Energy bounds for the spin-½ XX chain with nickel-mean bonds

An infinite chain has spins Sₙ of length ½ (ħ = 1). A bond of type A adds SˣₙSˣₙ₊₁ + SʸₙSʸₙ₊₁ to H, and one of type B adds 0.75 (SˣₙSˣₙ₊₁ + SʸₙSʸₙ₊₁). The letters are those of the infinite word that A → ABBB, B → A generates. Bound the ground-state energy per site, e.

Bounds are rounded outwards (lower ones down, upper ones up). Gaps come from the printed bounds.

The word begins ABBBAAAABBBABBBABBBABBBA. The letter counts transform by [[1, 1], [3, 0]], with leading eigenvalue (1 + √13)/2, so A and B have frequencies (−1 + √13)/6 and (7 − √13)/6. Counting longer words in the substituted ones gives theirs likewise. Share each term equally among the windows of three spins that hold it. H is the sum of the windows' operators, so e is at least the mean of their lowest levels.

bonds | frequency | operator | lowest level
AA | (−5 + 2√13)/9 | 0.5 (Sˣ₁Sˣ₂ + Sʸ₁Sʸ₂) + 0.5 (Sˣ₂Sˣ₃ + Sʸ₂Sʸ₃) | −√2/4 ≈ −0.3536
AB | (7 − √13)/18 | 0.5 (Sˣ₁Sˣ₂ + Sʸ₁Sʸ₂) + 0.375 (Sˣ₂Sˣ₃ + Sʸ₂Sʸ₃) | −0.3125
BA | (7 − √13)/18 | 0.375 (Sˣ₁Sˣ₂ + Sʸ₁Sʸ₂) + 0.5 (Sˣ₂Sˣ₃ + Sʸ₂Sʸ₃) | −0.3125
BB | (7 − √13)/9 | 0.375 (Sˣ₁Sˣ₂ + Sʸ₁Sʸ₂) + 0.375 (Sˣ₂Sˣ₃ + Sʸ₂Sʸ₃) | −3√2/16 ≈ −0.2652

So e ≥ −0.3048.

On five spins equal shares give −0.2943. Shares may depend on the word, if they still add up along the chain. These optimized and rounded ones do better:

bonds | frequency | operator | lowest level
AAAA | (−5 + 2√13)/27 | 0.15 (Sˣ₁Sˣ₂ + Sʸ₁Sʸ₂) + 0.35 (Sˣ₂Sˣ₃ + Sʸ₂Sʸ₃) + 0.35 (Sˣ₃Sˣ₄ + Sʸ₃Sʸ₄) + 0.15 (Sˣ₄Sˣ₅ + Sʸ₄Sʸ₅) | −(3 + √107)/40 ≈ −0.3336
AAAB | (−5 + 2√13)/27 | 0.15 (Sˣ₁Sˣ₂ + Sʸ₁Sʸ₂) + 0.3 (Sˣ₂Sˣ₃ + Sʸ₂Sʸ₃) + 0.35 (Sˣ₃Sˣ₄ + Sʸ₃Sʸ₄) + 0.15 (Sˣ₄Sˣ₅ + Sʸ₄Sʸ₅) | −(3 + √94)/40 ≈ −0.3174
AABB | (−5 + 2√13)/27 | 0.2 (Sˣ₁Sˣ₂ + Sʸ₁Sʸ₂) + 0.4 (Sˣ₂Sˣ₃ + Sʸ₂Sʸ₃) + 0.35 (Sˣ₃Sˣ₄ + Sʸ₃Sʸ₄) + 0.2 (Sˣ₄Sˣ₅ + Sʸ₄Sʸ₅) | −(4 + √129)/40 ≈ −0.3839
ABBB | (7 − √13)/18 | 0.1 (Sˣ₁Sˣ₂ + Sʸ₁Sʸ₂) + 0.15 (Sˣ₂Sˣ₃ + Sʸ₂Sʸ₃) + 0.15 (Sˣ₃Sˣ₄ + Sʸ₃Sʸ₄) + 0.1 (Sˣ₄Sˣ₅ + Sʸ₄Sʸ₅) | −(2 + √22)/40 ≈ −0.1673
BAAA | (−5 + 2√13)/27 | 0.15 (Sˣ₁Sˣ₂ + Sʸ₁Sʸ₂) + 0.35 (Sˣ₂Sˣ₃ + Sʸ₂Sʸ₃) + 0.3 (Sˣ₃Sˣ₄ + Sʸ₃Sʸ₄) + 0.15 (Sˣ₄Sˣ₅ + Sʸ₄Sʸ₅) | −(3 + √94)/40 ≈ −0.3174
BABB | (31 − 7√13)/54 | 0.2 (Sˣ₁Sˣ₂ + Sʸ₁Sʸ₂) + 0.4 (Sˣ₂Sˣ₃ + Sʸ₂Sʸ₃) + 0.3 (Sˣ₃Sˣ₄ + Sʸ₃Sʸ₄) + 0.2 (Sˣ₄Sˣ₅ + Sʸ₄Sʸ₅) | −(2 + √29)/20 ≈ −0.3693
BBAA | (−5 + 2√13)/27 | 0.2 (Sˣ₁Sˣ₂ + Sʸ₁Sʸ₂) + 0.35 (Sˣ₂Sˣ₃ + Sʸ₂Sʸ₃) + 0.4 (Sˣ₃Sˣ₄ + Sʸ₃Sʸ₄) + 0.2 (Sˣ₄Sˣ₅ + Sʸ₄Sʸ₅) | −(4 + √129)/40 ≈ −0.3839
BBAB | (31 − 7√13)/54 | 0.2 (Sˣ₁Sˣ₂ + Sʸ₁Sʸ₂) + 0.3 (Sˣ₂Sˣ₃ + Sʸ₂Sʸ₃) + 0.4 (Sˣ₃Sˣ₄ + Sʸ₃Sʸ₄) + 0.2 (Sˣ₄Sˣ₅ + Sʸ₄Sʸ₅) | −(2 + √29)/20 ≈ −0.3693
BBBA | (7 − √13)/18 | 0.1 (Sˣ₁Sˣ₂ + Sʸ₁Sʸ₂) + 0.2 (Sˣ₂Sˣ₃ + Sʸ₂Sʸ₃) + 0.15 (Sˣ₃Sˣ₄ + Sʸ₃Sʸ₄) + 0.1 (Sˣ₄Sˣ₅ + Sʸ₄Sʸ₅) | −(2 + √29)/40 ≈ −0.1846

So e ≥ −0.2874.

From above, cut the chain into blocks in symmetrized ground states, so that cut bonds average to zero. For example, open blocks have ground energies −0.500 for A, −0.375 for B, −1.118 for AAA, −1.008 for AAB, −0.952 for ABB, −0.901 for BAB and −0.839 for BBB. Optimized cuts give e ≤ −0.217 for blocks of up to 2 spins, −0.242 for 4, −0.253 for 6, −0.258 for 8, −0.262 for 10, −0.263 for 12 and −0.265 for 14. With up to six, the main blocks are BBABB (31% of the spins), BAAAA (18%) and AAAAB (18%). After 8 substitutions A and B become blocks of 1159 and 508 spins that tile the chain with the frequencies of A and B. On them, matrix-product states of bond dimension 16 have energies of at most −318.31 and −139.06, so the mean energy over the mean length gives e ≤ −0.274.

In the optimized lower bounds below, each window may pass to the next any operator on their common spins, which can beat the shares printed above. A gap is the distance to −0.274, as a fraction of |e| ≈ 0.274.

spins | words | equal shares | gap | optimized | gap | time
3 | 4 | −0.3048 | 11% | −0.3048 | 11% | 0.2 s
4 | 7 | −0.321 | 17% | −0.3042 | 11% | 0.5 s
5 | 9 | −0.2943 | 7.4% | −0.287 | 4.7% | 1 s
6 | 10 | −0.301 | 9.9% | −0.287 | 4.7% | 2 s

Hence −0.287 ≤ e ≤ −0.274. The lower bound comes from the optimized windows of five spins in this table, by a separate certificate that is not printed.